Closed-form bounds for a benzenoid C₃₃H₁₉ radical of eight rings in the Hubbard model

The molecule is C₃₃H₁₉, with the SMILES [CH]1C=CC=C2C=C3C=C4C(=CC5=C6C(=CC7=CC8=CC=CC=C8C=C75)C=CC=C46)C=C3C=C12. Its 33 carbons, numbered in that order, have one π orbital each, and the 40 bonds are 1–2–…–25, 26–27–28–29, 30–31–32–33, 1–33, 5–33, 7–31, 9–29, 10–30, 12–25, 13–29, 14–26, 16–25 and 18–23. The Hamiltonian is H = −t Σ hᵢⱼ + U Σ nᵢ↑nᵢ↓, where hᵢⱼ = Σσ (c†ᵢσ cⱼσ + h.c.) hops along a bond. Here t = 1 and U = 12, so energies are in units of t.

We bracket E₀, the lowest energy of this finite lattice model with 33 π electrons, from the bond graph and its spectrum. Working figures are rounded, while bounds come from interval arithmetic.

Bounds are rounded outwards (lower ones down, upper ones up), and working figures to the nearest. Gaps and percentages come from the printed bounds.

The graph is bipartite, with the 17 atoms 1, 3, 5, 7, 9, 11, 13, 15, 17, 19, 21, 23, 25, 26, 28, 30 and 32 on one sublattice and 16 on the other, so by Lieb's theorem the ground state has spin 1/2. Its adjacency matrix A has one zero eigenvalue, and the others are ±x, where y = x² solves y¹⁶ − 40y¹⁵ + 719y¹⁴ − … + 2860 = 0. So x = 2.5989, 2.4201, 2.2737, 2.0432, 1.8387, 1.7043, 1.4617, 1.4142, 1.3317, 1.2054, 1.1332, 1 (twice), 0.8313, 0.5543 and 0.3371. Dropping the repulsion gives E₀ ≥ −2Σx ≥ −46.296.

At half filling the repulsion equals 6Σ(nᵢ − 1)². Give each atom all of its repulsion and half of each hop. Its d neighbours act as one orbital with hopping √d/2, so that star's lowest energy is 3 − √(9 + d). With 19 of degree 2 and 14 of degree 3, E₀ ≥ −19×0.3167 − 14×0.4642 = −12.5161.

Langer and Mattis's bound splits H − 99 by spin, into two copies of Tσ + 3Σsᵢ(nᵢσ − ½), where Tσ is one spin's hopping and sᵢ = 2nᵢ,−σ − 1 = ±1 is conserved. With s the diagonal matrix of those signs, each is at least −½tr√(A² + 9 − 3(As + sA)). Changing sign on one sublattice reverses only the last term, so by concavity it can be dropped:
E₀ ≥ 99 − tr√(A² + 9) ≈ 99 − 2(3.9692 + 3.8545 + 3.7643 + 3.6297 + 3.5186 + 3.4503 + 3.3371 + 3.3166 + 3.2823 + 3.2331 + 3.2069 + 2×3.1623 + 3.1130 + 3.0508 + 3.0189) − 3 = −12.1398, and the certified bound is E₀ ≥ −12.140.

For upper bounds, let the two spins fill the negative levels of −A with opposite staggered potentials ±Δ. At Δ = 5.8, with ω = √(x² + Δ²), each eigenvalue ±x contributes −x²/ω to the hopping energy and Δ/ω to the total staggered moment.

x | eigenvalues | ω | x²/ω | Δ/ω
2.5989 | 2 | 6.3556 | 1.0627 | 0.9126
2.4201 | 2 | 6.2847 | 0.9319 | 0.9229
2.2737 | 2 | 6.2297 | 0.8298 | 0.9310
2.0432 | 2 | 6.1494 | 0.6789 | 0.9432
1.8387 | 2 | 6.0845 | 0.5556 | 0.9532
1.7043 | 2 | 6.0452 | 0.4805 | 0.9594
1.4617 | 2 | 5.9814 | 0.3572 | 0.9697
1.4142 | 2 | 5.9699 | 0.3350 | 0.9715
1.3317 | 2 | 5.9509 | 0.2980 | 0.9746
1.2054 | 2 | 5.9239 | 0.2453 | 0.9791
1.1332 | 2 | 5.9097 | 0.2173 | 0.9814
1.0000 | 4 | 5.8856 | 0.1699 | 0.9855
0.8313 | 2 | 5.8593 | 0.1179 | 0.9899
0.5543 | 2 | 5.8264 | 0.0527 | 0.9955
0.3371 | 2 | 5.8098 | 0.0196 | 0.9983
0.0000 | 1 | 5.8000 | 0.0000 | 1.0000

The hopping energy is −13.0444, and the moment per atom is m = 0.96687. Each atom's double occupancy is (1 − mᵢ²)/4, and uneven moments only lower the total, so this spin-density wave's repulsion is at most 99(1 − m²) ≈ 6.4511, and E₀ ≤ −6.593. A self-consistent unrestricted determinant reaches −6.597.

A product of singlets puts the six-electron ground state on the hexagons {1, 2, 3, 4, 5, 33}, {7, 8, 9, 10, 30, 31}, {13, 14, 26, 27, 28, 29} and {16, 17, 18, 23, 24, 25} (at most −1.3998 each) and the two-electron one on 11–12, 19–20 and 21–22 (6 − √40 = −0.3246 each), and leaves one electron on each of atoms 6, 15 and 32. The other 13 bonds average to zero, so E₀ ≤ −6.572.

With the unrestricted determinant, −12.140 ≤ E₀ ≤ −6.597, a gap of 84% of that state's binding energy from separate atoms. The ground state is also a trial state at any other U′, with energy E₀ + (U′ − 12)D, where D = Σ⟨nᵢ↑nᵢ↓⟩. Langer and Mattis's bound is −21.477 at U′ = 5.5 and −3.913 at U′ = 40.5, so (−3.913 + 6.597)/28.5 ≤ D ≤ (−6.597 + 21.477)/6.5. The mean double occupancy D/33 therefore lies between 0.002 and 0.070.